Is the CCSD density matrix that of any state? GeS at 3.4 Å, (10e, 8o)

The bond is stretched from 2.02 to 3.4 Å. H is the Coulomb Hamiltonian of 10 electrons in the 8 natural orbitals of a ¹A₁ CASSCF/cc-pVDZ solution, with 19 inner orbitals (10 a₁, 1 a₂, 4 b₁, 4 b₂) kept full. This finite model is defined by its integrals in double precision, and its lower bounds say nothing about the continuum.

Orbitals (C2v labels; main atomic weights):
1 (a₁): S 3sσ
2 (a₁): Ge 4sσ
3 (a₁): σ; S 3p 74%, Ge 4p 26%
4 (b₁), 5 (b₂): π; S 3p 82%, Ge 4p 18%
6 (b₁), 7 (b₂): π*; Ge 4p 82%, S 3p 18%
8 (a₁): σ*; Ge 4p 73%, S 3p 25%

The determinant Φ with occupations |22222000⟩ lies at −2472.6000 hartree. E is H's lowest singlet eigenvalue, in millihartree (mEh) from there, and −E will be called the correlation energy. Which positivity conditions do the CCSD moments break, and does that take the CCSD energy below E?

Energy bounds are rounded outwards (lower ones down, upper ones up), and the Hartree–Fock, MP2, CCSD and CCSD(T) energies towards E. The bounds' gaps, and the percentages that follow, come from the printed numbers.

⟨H⟩ is linear in the one- and two-electron density matrices (the moments), so its minimum under conditions that every state obeys is a lower bound, here certified in interval arithmetic. The minimizing moments are called the optimum. With annihilators a, occupations n = a†a and their total N, ⟨B†B⟩ ≥ 0 for any linear combination B of monomials aa (D), a†a† (Q) or a†a (G). For aaa (T1) or a†aa (T2), the three-electron terms cancel in ⟨B†B + BB†⟩ ≥ 0. The moments are spin-invariant, and obey the sum rules ⟨X(N − 10)⟩ = ⟨XS_z⟩ = 0 for X = 1 or a†a.

Full CI (328 ¹A₁ functions) gives a state Ψ with the leading weights |22222000⟩ 0.492, |22211110⟩ 0.059, |22220020⟩ 0.058, |22202200⟩ 0.058, |22221010⟩ 0.052, |22212100⟩ 0.052. Another singlet lies only about 17 mEh higher, so an optimum may resemble a mixture of states more than Ψ. Ψ proves E ≤ −220.80 and is numerically exact, so a lower bound's gap to that is its own slack. MP2, CCSD (iterated from the CISD amplitudes) and CCSD(T) are floating-point values for the same H, on the restricted Hartree–Fock solution that Φ relaxes to. Its HOMO–LUMO gap is 0.25 hartree. In mEh from Φ, it lies at −81.67, MP2 at −109.31, CCSD at −204.61 and CCSD(T) at −318.39. Counted from Hartree–Fock, as is usual, the correlation energy would be only 139.13 mEh, and the shares of −E below would be 1.6 times as large.

The CCSD moments are symmetrized matrix elements between its left (Λ) and right states. They obey the sum rules and give its energy, but since the two states differ, squares need not be positive. Like the optima, they are uncertified. In this selection, n with no arrow counts both spins, and S is an orbital's spin.
rounded mean of | Ψ | CCSD | DQG+T1+T2 | DQG
n₁ | 1.999 | 2.000 | 1.999 | 1.999
n₂ | 1.972 | 1.983 | 1.970 | 1.950
n₃ | 1.720 | 1.791 | 1.716 | 1.762
n₄, n₅ | 1.600 | 2.129 | 1.620 | 1.590
n₆, n₇ | 0.411 | −0.130 | 0.392 | 0.429
n₈ | 0.288 | 0.229 | 0.291 | 0.252
a†₈↑a†₈↓a₃↓a₃↑ | −0.182 | −0.230 | −0.180 | −0.222
a†₆↑a†₆↓a₄↓a₄↑ | −0.182 | 0.040 | −0.185 | −0.205
a†₆↑a†₆↓a₂↓a₂↑ | −0.053 | −0.067 | −0.056 | −0.068
S₄·S₆ | −0.098 | 0.085 | −0.092 | −0.073
S₃·S₈ | −0.051 | −0.035 | −0.068 | −0.045

An eigenvalue is the least value of a condition's mean square over B with coefficients of norm 1. For the CCSD moments:
condition | eigenvalue | its operator B
D | −0.18 | 0.48 a₆↓a₄↑ − 0.48 a₆↑a₄↓ + 0.48 a₇↓a₅↑ − 0.48 a₇↑a₅↓ − 0.16 a₄↓a₄↑ + …
Q | −0.19 | 0.46 a†₄↑a†₆↓ − 0.46 a†₄↓a†₆↑ + 0.46 a†₅↑a†₇↓ − 0.46 a†₅↓a†₇↑ + 0.22 a†₃↑a†₃↓ + …
G | −0.58 | 0.42 a†₄↑a₆↑ + 0.42 a†₄↓a₆↓ + 0.42 a†₅↑a₇↑ + 0.42 a†₅↓a₇↓ + 0.26 a†₃↑a₈↑ + …
T1 | −0.28 | 0.45 a₈↑a₆↑a₄↓ + 0.45 a₈↑a₇↑a₅↓ − 0.42 a₈↑a₆↓a₄↑ − 0.42 a₈↑a₇↓a₅↑ − 0.27 a₆↓a₆↑a₃↑ + …
T2 | −0.62 | 0.38 a†₄↓a₆↓a₄↑ + 0.35 a†₅↓a₇↓a₄↑ + 0.33 a†₅↑a₇↑a₄↑ + 0.27 n₆↑a₄↑ − 0.25 n₄↑a₆↑ + …

CCSD violates D, for example on orbitals 3 [σ] and 6 [π*]. For B = a₆↓a₃↑, B†B = n₃↑n₆↓ has the mean 0.158 in Ψ, but −0.092 in CCSD.

CCSD violates Q, for example on orbitals 4 [π] and 8 [σ*]. For B = a†₄↑a†₈↓, B†B = (1−n₄↑)(1−n₈↓) = 1 − n₄↑ − n₈↓ + n₄↑n₈↓ has the mean 0.152 in Ψ, but −0.095 in CCSD.

CCSD violates G, for example on orbitals 6 [π*] and 8 [σ*]. For B = a†₈↑a₆↓, B†B = n₆↓(1−n₈↑) = n₆↓ − n₆↓n₈↑ has the mean 0.147 in Ψ, but −0.102 in CCSD.

CCSD violates T1, for example on orbitals 2 [Ge 4sσ], 3 [σ] and 6 [π*]. For B = a₆↓a₃↑a₂↑ (braces are anticommutators), {B†, B} = n₂↑n₃↑n₆↓ + (1−n₂↑)(1−n₃↑)(1−n₆↓) = 1 − n₂↑ − n₃↑ − n₆↓ + n₂↑n₃↑ + n₂↑n₆↓ + n₃↑n₆↓ has the mean 0.152 in Ψ, but −0.094 in CCSD.

CCSD violates T2, for example on orbitals 2 [Ge 4sσ], 6 [π*] and 8 [σ*]. For B = a†₈↓a₆↑a₂↑, {B†, B} = n₂↑n₆↑(1−n₈↓) + (1−n₂↑)(1−n₆↑)n₈↓ = n₈↓ + n₂↑n₆↑ − n₂↑n₈↓ − n₆↑n₈↓ has the mean 0.145 in Ψ, but −0.103 in CCSD.

The lower bounds L are:
conditions | L | gap over −E | seconds
DQ | −1136.52 | 415% | 0.1
DQG | −237.19 | 7.4% | 0.2
DQG+T1 | −235.86 | 6.8% | 0.3
DQG+T1+T2 | −225.60 | 2.2% | 2.0
Each comes with an identity ⟨H⟩ − L = a sum of squares, which holds for any moments that obey the sum rules. Split by condition, the certificates found give, in mEh:
certificate | moments | D | Q | G | T1 | T2 | rounding | ⟨H⟩ − L
DQ | Ψ | 88.05 | 827.66 | – | – | – | 0.01 | 915.72
DQ | CCSD | 69.57 | 862.35 | – | – | – | −0.01 | 931.91
DQG | Ψ | 0.07 | 4.78 | 11.54 | – | – | 0.00 | 16.39
DQG | CCSD | 0.43 | 19.92 | 12.23 | – | – | 0.00 | 32.58
DQG+T1 | Ψ | 0.00 | 3.75 | 7.93 | 3.37 | – | 0.01 | 15.06
DQG+T1 | CCSD | 0.00 | 19.51 | 11.97 | −0.23 | – | 0.00 | 31.25
DQG+T1+T2 | Ψ | 0.04 | 0.54 | 0.00 | 0.00 | 4.21 | 0.01 | 4.80
DQG+T1+T2 | CCSD | 0.08 | 8.63 | 0.00 | 0.00 | 12.27 | 0.01 | 20.99

CCSD is at least 16.19 mEh above E (about 7.3% of −E), although no state has its moments. DQG already shows that CCSD(T) is below E, and DQG+T1+T2 puts it at least 92.79 mEh below (about 42% of −E). MP2 is at least 111.49 mEh above E (about 50% of −E).